The band edge of a layered potential

(a) A particle on the line has H = −d²/dx² + V (ħ²/2m = 1). V is periodic, and each period has layers of widths w = (1/2, 1/2, 1/4) and heights h = (0, 4, 3). Enclose the bottom E₀ of the spectrum.
(b) As in (a), with h = (0, 4, 8).

Bounds are rounded outwards (lower ones down, upper ones up), the free gap is rounded down, and the rank-one test's sum is rounded up. Percentages come from the rounded numbers as printed.

(a) The bottom belongs to a periodic function, and H ≥ V + W′ − W² for any W. The mean of V is μ = (2 + 3/4)/(5/4) = 11/5, an upper bound. With W′ = μ − V, W passes the interfaces at 0, 11/10, 1/5, 0 plus a constant, so centring it gives E₀ ≥ 11/5 − (11/20)² = 759/400 = 1.8975.

On one period −d²/dx² ≥ Δ(1 − |1⟩⟨1|), with Δ ≤ 4π²/(Σw)², the free gap, and |1⟩ the normalized constant. By Cauchy–Schwarz, H ≥ E if E < Δ and Σw/(h + Δ − E) ≤ Σw/Δ. Here 64π²/25 > 25 = Δ, and E = 33/16 passes the rank-one test: 8/367 + 8/431 + 4/415 ≤ 0.0499985 ≤ 1/20. So E₀ ≥ 33/16 = 2.0625.

For an upper bound let g be periodic with mean zero and g″ = V − μ, so that ∫Vg = −∫g′². At depth t in each layer, the first-order correction is
  g = 3/80 + t/2 − 11t²/10: ∫g′² = 31/600, ∫g² = 527/192000
  g = 1/80 − 3t/5 + 9t²/10: ∫g′² = 9/200, ∫g² = 149/64000
  g = −1/16 + 3t/10 + 2t²/5: ∫g′² = 49/1200, ∫g² = 107/384000
In all ∫g′² = 11/80, ∫g² = 137/25600 and ∫(V − μ)g² = −13/8000. So 1 + g gives E₀ ≤ 11/5 + (−11/80 − 13/8000)/(5/4 + 137/25600) = 47957/22955 < 2.08918.

So 2.06250 ≤ E₀ ≤ 2.08918, a gap of 24% of the depth below V's mean (0.111). Numerically (uncertified) E₀ ≈ 2.089125. On the same scale the lower bounds 1.89750 and 2.06250 miss it by 173% and 24%, and the upper bounds 2.20000 and 2.08918 by 100% and 0.050%.

(b) The mean of V is μ = (2 + 2)/(5/4) = 16/5, an upper bound. With W′ = μ − V, W passes the interfaces at 0, 8/5, 6/5, 0 plus a constant, so centring it gives E₀ ≥ 16/5 − (4/5)² = 64/25 = 2.56.

Here 64π²/25 > 25 = Δ, and E = 17/6 passes the rank-one test: 3/133 + 3/157 + 3/362 ≤ 0.049952 ≤ 1/20. So E₀ ≥ 17/6 > 2.83333.

At depth t in each layer, the first-order correction is
  g = −1/40 + t − 8t²/5: ∫g′² = 19/150, ∫g² = 81/16000
  g = 3/40 − 3t/5 + 2t²/5: ∫g′² = 13/150, ∫g² = 41/16000
  g = −1/8 − t/5 + 12t²/5: ∫g′² = 7/100, ∫g² = 263/96000
In all ∫g′² = 17/60, ∫g² = 199/19200 and ∫(V − μ)g² = −1/1000. So 1 + g gives E₀ ≤ 16/5 + (−17/60 − 1/1000)/(5/4 + 199/19200) < 2.97441.

So 2.83333 ≤ E₀ ≤ 2.97441, a gap of 62% of the depth below V's mean (0.226). Numerically (uncertified) E₀ ≈ 2.973781. On the same scale the lower bounds 2.56000 and 2.83333 miss it by 183% and 62%, and the upper bounds 3.20000 and 2.97441 by 100% and 0.28%.